Magnetization steps of spins 3/2 on a ring of 4 diamonds

All 12 sites have spin s = 3/2. H = Σ J Sᵢ·Sⱼ over 20 bonds:
J = 2 on 2–3, 5–6, 8–9, 11–12
J = 1 on 1–2, 1–3, 1–11, 1–12, 2–4, 3–4, 4–5, 4–6, 5–7, 6–7, 7–8, 7–9, 8–10, 9–10, 10–11, 10–12
Bound the lowest energy E(S) of each total spin. With M the total Sᶻ, which M are provably the ground state's in H − hM?

Bounds on E(S) are rounded outwards (lower ones down, upper ones up). Gaps, steps and percentages come from the printed numbers.

The polarized state has E(18) = 16×2.25 + 4×4.5 = 54. A magnon Σ uᵢS⁻ᵢ lowers this by ε if εuᵢ = Σⱼ J sⱼ(uᵢ − uⱼ). Here Σⱼ J sⱼ is 6 on every site, which leads to ε(ε − 3)(ε − 6)(ε − 9)⁵(ε² − 9ε + 9)² = 0. The largest ε is 9 (5-fold). With each spin split into 2s spins 1/2, magnons are bosons whose hard cores and SᶻSᶻ repulsion (J > 0) only raise the energy, so E(18 − k) ≥ 54 − 9k, and ε is the saturation field. A mode with this ε has u = 1 on {2} and −1 on {3}, and 0 elsewhere. Others live on {5,6}, {8,9} and {11,12}. No bond joins these sets, so the bound is attained for k ≤ 4, and M jumps by at least 4 at h = 9.

For S = 6, split H − 3M into solvable pieces and their symmetry images, whose minima add up to a lower bound. S(A) sums the spins on the sites A. M′ is a piece's own M:
  0.5 S(1,2,3)² − 1.5M′ is least at spin 1/2: 0.5×0.75 − 1.5×(1/2) = −0.375 [8 images]
Bonds in several pieces get their full J: 2×1 = 2 on 2–3 (and bonds equivalent by symmetry). The pieces' fields total 2×1.5 = 3 on every site. Subtract the squares' s(s+1) terms, 45. The sum is −8×0.375 − 45 = −48, so at M = S, E(S) ≥ −48 + 3S.

A moment bound minimizes ⟨H⟩ requiring only ⟨O†O⟩ ≥ 0 for spin polynomials O of a given degree (at degree 3, scalars and vectors on connected sites), and that S² acts as S(S+1) in the moments used. From degree 2 it also uses two facts about a sector's lowest state: ⟨[H, Sᵢ·Sⱼ×Sₖ]⟩ = 0, and ⟨[O, [H, O]]⟩ ≥ 0 for O = Σ c Sᵢ·Sⱼ. At S = 6 the sizes are 7 (<0.1 s), 109 (0.1 s) and 327 (0.3 s) moments. Certified bounds on E(S), with the pieces retuned for each S:
S | multiplets | magnons ≥ | pieces ≥ | degree 1 ≥ | degree 2 ≥ | degree 3 ≥ | trial ≤
17 | 11 | 45.000 | 45.000 | 31.499 | 44.249 | 44.781 | 45.000
16 | 66 | 36.000 | 36.000 | 22.999 | 34.999 | 35.677 | 36.000
15 | 286 | 27.000 | 27.000 | 14.999 | 26.249 | 26.745 | 27.000
14 | 989 | 18.000 | 18.000 | 7.499 | 17.999 | 17.999 | 18.000
13 | 2871 | 9.000 | 11.000 | 0.499 | 10.249 | 10.249 | 11.001
12 | 7216 | 0.000 | 4.000 | −6.001 | 2.999 | 2.999 | 4.001
11 | 16,016 | −9.000 | −3.000 | −12.001 | −3.751 | −3.751 | −2.999
10 | 31,812 | −18.000 | −10.000 | −17.501 | −10.001 | −10.001 | −9.999
9 | 57,068 | −27.000 | −15.000 | −22.501 | −15.751 | −15.751 | −14.999
8 | 93,016 | −36.000 | −20.000 | −27.001 | −21.001 | −20.984 | −19.999
7 | 138,216 | −45.000 | −25.000 | −31.001 | −25.750 | −25.728 | −24.999
6 | 187,396 | −54.000 | −30.000 | −34.501 | −30.001 | −30.001 | −29.999
5 | 231,308 | −63.000 | −33.000 | −37.501 | −32.751 | −32.681 | −31.999
4 | 258,192 | −72.000 | −36.000 | −40.001 | −34.937 | −34.817 | −33.999
3 | 256,816 | −81.000 | −39.000 | −42.001 | −36.558 | −36.445 | −35.802
2 | 220,286 | −90.000 | −42.000 | −43.501 | −37.623 | −37.521 | −37.498
1 | 149,226 | −99.000 | −42.000 | −44.501 | −38.152 | −38.011 | −37.215
0 | 52,844 | −108.000 | −42.000 | −45.001 | −38.159 | −37.962 | −37.001

Relative to the spectrum's width, about 54 + 37.498 = 91.498, the worst gaps to the trial energies are 78% for magnons (at S = 0), 5.5% for pieces (at S = 0), 15% for degree 1 (at S = 17), 1.3% for degree 2 (at S = 0) and 1.1% for degree 3 (at S = 12).

M = S is lowest wherever its trial energy − hS is below the lower bound − hS′ of every other spin S′. That proves these steps below saturation:
  M = 2 between h = −37.498 + 38.011 = 0.513 and −36.445 + 37.498 = 1.053
  M = 6 between h = −29.999 + 32.681 = 2.682 and −25 + 29.999 = 4.999
  M = 10 between h = −9.999 + 15 = 5.001 and −3 + 9.999 = 6.999
  M = 14 between h = 18 − 11 = 7 and 27 − 18 = 9
The widest of these, at 1/3 of the full M, spans 26% of the saturation field. The table leaves M = 0, 1, 3, 4, 5, 7, 8, 9, 11, 12 and 13 undecided.